Casimir bounds for a Heisenberg magnet on an infinite chain of period three

Site i has spin sᵢ and spin vector Sᵢ (ħ = 1). H is the sum of h over all shifts of the site numbers by multiples of 3. Enclose the ground-state energy per cell, e₀, for
  (a) h = 3S₁·S₂ + S₂·S₃ + 3S₃·S₄, with all spins 5/2
  (b) h = 2S₁·S₂ + 2S₂·S₃ + S₃·S₄, with spin 1/2 on sites 1 and 3; 3/2 on site 2
  (c) h = S₁·S₂ + S₂·S₃ + S₃·S₄, with all spins 1
  (d) h = S₁·S₂ + S₂·S₃ + S₃·S₄, with spin 1/2 on sites 1 and 2; 1 on site 3

Bounds are rounded outwards (lower ones down, upper ones up). Percentages come from the rounded numbers as printed.

(a) Giving each term its own lowest eigenvalue, e₀ ≥ −245/4. Larger blocks can do better, and the addition of angular momenta solves some of them. Translates of a term count as the same term.

If the spins of two groups of sites add up to p ≥ q, the scalar product of their spin vectors is at least −q(p + 1). Allowing stars (a site with some of its neighbours), write h as the sum of the left sides in
  (5/2)S₄·(S₃ + S₅) ≥ −(5/2)·(5/2)·6 = −75/2
  (1/2)S₂·(S₁ + S₃) ≥ −(1/2)·(5/2)·6 = −15/2
  (1/2)S₃·(S₂ + S₄) ≥ −15/2
The shared terms add up: 5/2 + 1/2 = 3 for S₃·S₄, S₁·S₂; 1/2 + 1/2 = 1 for S₂·S₃. So e₀ ≥ −105/2 = −52.5.

For an upper bound, take the state, repeated every six sites, with
  S₄ and S₃ + S₅ (spin 5) coupled to spin 5/2 up, with scalar product −15 and ⟨S₃ᶻ⟩ = ⟨S₅ᶻ⟩ = 15/7, ⟨S₄ᶻ⟩ = −25/14
  S₇ and S₆ + S₈ (spin 5) coupled to spin 5/2 down, with scalar product −15 and ⟨S₆ᶻ⟩ = ⟨S₈ᶻ⟩ = −15/7, ⟨S₇ᶻ⟩ = 25/14
In a group of sites at its largest spin p, Sᵢ acts as sᵢ/p times the group's spin, and an inner bond gives sᵢsⱼ. The moments follow from a rule: if spins p and q are coupled to total spin S with Sᶻ = S, the first has the mean z component [S(S+1) + p(p+1) − q(q+1)]/(2S + 2). A bond between separate factors of the state gives ⟨Sᵢᶻ⟩⟨Sⱼᶻ⟩. Two cells give e₀ ≤ [3·(−15/2) + (−15/7)·(15/7) + 3·(−15/2) + 3·(−15/2) + (15/7)·(−15/7) + 3·(−15/2)]/2 = −2430/49 ≤ −49.5918.

Hence −52.5 ≤ e₀ ≤ −49.5918, a gap of 5.9% of the trial energy's depth below the spectrum's mean (at 0). A ring of 3 sites, which the trial state does not fit, gives −38.750 (uncertified).

(b) Term by term, e₀ ≥ −23/4.

Allowing stars, write h as the sum of the left sides in
  (1/2)S₄·(S₃ + S₅) ≥ −(1/2)·(1/2)·3 = −3/4
  (3/2)S₂·(S₁ + S₃) ≥ −(3/2)·1·(5/2) = −15/4
  (1/2)S₃·(S₂ + S₄) ≥ −3/4
Here 1/2 + 1/2 = 1 for S₃·S₄; 1/2 + 3/2 = 2 for S₁·S₂; 3/2 + 1/2 = 2 for S₂·S₃. So e₀ ≥ −21/4 = −5.25.

For an upper bound, take the state, repeated every six sites, with
  S₂ and S₁ + S₃ (spin 1) coupled to spin 1/2 up, with scalar product −5/2 and ⟨S₁ᶻ⟩ = ⟨S₃ᶻ⟩ = −1/6, ⟨S₂ᶻ⟩ = 5/6
  S₄ + S₆ (spin 1) and S₅ coupled to spin 1/2 down, with scalar product −5/2 and ⟨S₄ᶻ⟩ = ⟨S₆ᶻ⟩ = 1/6, ⟨S₅ᶻ⟩ = −5/6
Two cells give e₀ ≤ [2·(−5/4) + 2·(−5/4) + (−1/6)·(1/6) + 2·(−5/4) + 2·(−5/4) + (1/6)·(−1/6)]/2 = −181/36 ≤ −5.0277.

Hence −5.25 ≤ e₀ ≤ −5.0277, a gap of 4.4% of the trial energy's depth below the spectrum's mean (at 0). A ring of 9 sites gives −5.058 (uncertified).

(c) Term by term, e₀ ≥ −6.

Allowing stars, write h as the sum of the left sides in
  (1/2)S₄·(S₃ + S₅) ≥ −(1/2)·1·3 = −3/2
  (1/2)S₂·(S₁ + S₃) ≥ −3/2
  (1/2)S₃·(S₂ + S₄) ≥ −3/2
Here 1/2 + 1/2 = 1 for S₃·S₄, S₁·S₂, S₂·S₃. So e₀ ≥ −9/2 = −4.5.

For an upper bound, take the state, repeated every six sites, with
  S₂ + S₄ (spin 2) and S₃ coupled to spin 1 down, with scalar product −3 and ⟨S₂ᶻ⟩ = ⟨S₄ᶻ⟩ = −3/4, ⟨S₃ᶻ⟩ = 1/2
  S₅ + S₇ (spin 2) and S₆ coupled to spin 1 up, with scalar product −3 and ⟨S₅ᶻ⟩ = ⟨S₇ᶻ⟩ = 3/4, ⟨S₆ᶻ⟩ = −1/2
Two cells give e₀ ≤ [(3/4)·(−3/4) − 3/2 − 3/2 + (−3/4)·(3/4) − 3/2 − 3/2]/2 = −57/16 = −3.5625.

Hence −4.5 ≤ e₀ ≤ −3.5625, a gap of 26% of the trial energy's depth below the spectrum's mean (at 0). A ring of 9 sites gives −4.160.

(d) Term by term, e₀ ≥ −11/4.

Allowing stars, write h as the sum of the left sides in
  (1/2)S₄·(S₃ + S₅) ≥ −(1/2)·(1/2)·(5/2) = −5/8
  (1/2)S₂·(S₁ + S₃) ≥ −5/8
  (1/2)S₃·(S₂ + S₄) ≥ −(1/2)·1·2 = −1
Here 1/2 + 1/2 = 1 for S₃·S₄, S₁·S₂, S₂·S₃. So e₀ ≥ −9/4 = −2.25.

For an upper bound, take the state, repeated every three sites, with
  S₂ + S₄ (spin 1) and S₃ coupled to spin 0, with scalar product −2
This gives ⟨h⟩ = −1 − 1 = −2.

Hence −2.25 ≤ e₀ ≤ −2, a gap of 13% of the trial energy's depth below the spectrum's mean (at 0). A ring of 9 sites gives −2.086.